Replacing the long-range repulsion in a C₁₀H₁₀ non-Kekulé diradical with one square by a short-range lower bound

The molecule is C₁₀H₁₀, with the SMILES [CH2]C([CH2])=CC1=CC(C=C)=C1. Its 10 carbons, numbered in that order, have one π orbital each, and the 10 bonds are 1–2–3, 4–5–6–7–8–9, 2–4, 5–10 and 7–10. The Hamiltonian is H = −t Σ hᵢⱼ + U Σ nᵢ↑nᵢ↓ + Σ Vᵢⱼ(nᵢ − 1)(nⱼ − 1), where hᵢⱼ = Σσ (c†ᵢσ cⱼσ + h.c.) hops along a bond. Here t = 2.4 eV and U = 11.26 eV. The geometry is idealized as flat, with bonds of 1.4 Å, regular rings, radial bonds from the rings and 120° angles in the chains; 1–2–4–5, 2–4–5–6 and 10–7–8–9 are trans. The last sum has each pair of atoms once. At r Å apart, Vᵢⱼ is Ohno's form U/√(1 + (Ur/14.4)²) rounded to 0.01 eV, which at the shortest distances gives 7.59 eV at 1.40 Å, 6.11 eV at 1.98 Å and 5.25 eV at 2.425 Å.

E₀ is the lowest energy of this finite Pariser–Parr–Pople model with 10 π electrons. How much of the repulsion can a short-range model keep, while staying below it as an operator?

Bounds are rounded outwards (lower ones down, upper ones up), and the uniform repulsion W is rounded down. Errors come from the printed numbers.

Up to one-body terms the repulsion is ½Σᵢⱼ Vᵢⱼnᵢnⱼ, with Vᵢᵢ = U. Some of its rows are:
atom 1: 11.26, 7.59, 5.25, 5.25, 3.67, 2.79, 2.50, 2.03, 1.79, 3.08
atom 2: 7.59, 11.26, 7.59, 7.59, 5.25, 3.60, 3.24, 2.50, 2.13, 4.30
atom 3: 5.25, 7.59, 11.26, 5.25, 4.68, 3.30, 3.31, 2.61, 2.15, 4.70
atom 4: 5.25, 7.59, 5.25, 11.26, 7.59, 4.99, 3.98, 2.91, 2.50, 4.99
atom 5: 3.67, 5.25, 4.68, 7.59, 11.26, 7.59, 6.11, 3.98, 3.24, 7.59
atom 6: 2.79, 3.60, 3.30, 4.99, 7.59, 11.26, 7.59, 4.99, 4.30, 6.11
atom 7: 2.50, 3.24, 3.31, 3.98, 6.11, 7.59, 11.26, 7.59, 5.25, 7.59
atom 8: 2.03, 2.50, 2.61, 2.91, 3.98, 4.99, 7.59, 11.26, 7.59, 4.99

Put xᵢ = nᵢ − 1, so that Σxᵢ = 0; all eigenvalues below are on such neutral vectors. If V − W is positive semidefinite on them, dropping ½x·(V − W)x can only lower the energy. This is Onsager's argument, and it leaves the repulsion W and a one-body potential. The simpler model's ground state, tried in the full H, also gives an upper bound. A uniform on-site W can be as large as V's least eigenvalue, 1.825 eV, whose charge pattern is (0.01, −0.17, 0.02, 0.27, −0.52, 0.39, −0.50, 0.25, −0.13, 0.38). With W = 1.82 eV, the dropped term's mean in H's numerical ground state is spread over V's eigenvectors as follows.

eigenvalue v | ⟨x²⟩ along it | ½(v − 1.82)⟨x²⟩
1.825 | 0.5985 | 0.001
2.153 | 0.5826 | 0.097
2.733 | 0.5184 | 0.237
4.047 | 0.4709 | 0.524
4.761 | 0.3002 | 0.441
5.890 | 0.2392 | 0.487
6.697 | 0.2397 | 0.585
11.518 | 0.1005 | 0.487
19.473 | 0.0550 | 0.485

A small semidefinite program then chooses, for each of three ranges, a W that is positive semidefinite on neutral vectors and makes that mean nearly least, and V − W ⪰ 0 is checked exactly after rounding. The table has each entry where some W isn't 0.

atom or pair | V | W on-site | W up to one bond | W up to two bonds
1 | 11.26 | 6.10 | 5.56 | 8.11
2 | 11.26 | 0.58 | 4.59 | 7.90
3 | 11.26 | 5.13 | 4.95 | 6.15
4 | 11.26 | 3.55 | 3.98 | 7.74
5 | 11.26 | 0.53 | 3.49 | 4.85
6 | 11.26 | 2.67 | 4.69 | 3.98
7 | 11.26 | 0.79 | 2.79 | 6.54
8 | 11.26 | 1.89 | 6.24 | 8.56
9 | 11.26 | 4.20 | 7.53 | 8.37
10 | 11.26 | 2.85 | 3.63 | 4.08
1–2 | 7.59 | 0 | 1.75 | 4.63
2–3 | 7.59 | 0 | 1.57 | 3.58
2–4 | 7.59 | 0 | 1.32 | 4.48
4–5 | 7.59 | 0 | 1.05 | 2.78
5–6 | 7.59 | 0 | 1.29 | 1.64
5–10 | 7.59 | 0 | 0.91 | 1.17
6–7 | 7.59 | 0 | 0.64 | 1.82
7–8 | 7.59 | 0 | 1.32 | 4.08
7–10 | 7.59 | 0 | 0.65 | 1.96
8–9 | 7.59 | 0 | 3.50 | 5.01
1–3 | 5.25 | 0 | 0 | 1.72
1–4 | 5.25 | 0 | 0 | 2.74
2–5 | 5.25 | 0 | 0 | 0.91
3–4 | 5.25 | 0 | 0 | 1.83
4–6 | 4.99 | 0 | 0 | 0.24
4–10 | 4.99 | 0 | 0 | 0.02
5–7 | 6.11 | 0 | 0 | 0.86
6–8 | 4.99 | 0 | 0 | 0.48
6–10 | 6.11 | 0 | 0 | −0.38
7–9 | 5.25 | 0 | 0 | 2.09
8–10 | 4.99 | 0 | 0 | 0.78

Each interacting model's energy is certified by Barta's inequality in Lieb's cone of spin-reflection-positive states, in about 0.1 s. The best determinant found, with Sᶻ = 1, gives −18.323 eV, which is 1.032 eV above the last row's upper bound. Errors are measured from that bound, as shares of this correlation energy.

W | largest eigenvalue of V − W | dropped term's mean in H's state | Σ⟨nᵢ↑nᵢ↓⟩ in the simpler model | E₀ ≥ | E₀ ≤ | lower bound's error
none (Hartree) | 19.47 | 6.171 | degenerate | −27.205 | – | 761%
uniform on-site | 17.65 | 3.344 | 1.95 | −23.384 | −18.454 | 390%
on-site | 16.68 | 2.316 | 1.78 | −22.102 | −18.786 | 266%
up to one bond | 11.79 | 1.194 | 1.70 | −20.689 | −19.186 | 129%
up to two bonds | 4.84 | 0.508 | 1.60 | −19.890 | −19.326 | 52%
all of V | 0.00 | 0.000 | 1.55 | −19.356 | −19.355 | –

Cutting V off in the fluctuations x, while keeping the one-body potential, isn't safe. Taking U alone or U and the bonds' Vᵢⱼ as W leaves least eigenvalues of −9.44 and −10.88 eV in V − W, and gives energies of about −11.436 and −25.204 eV, the first of which is above E₀.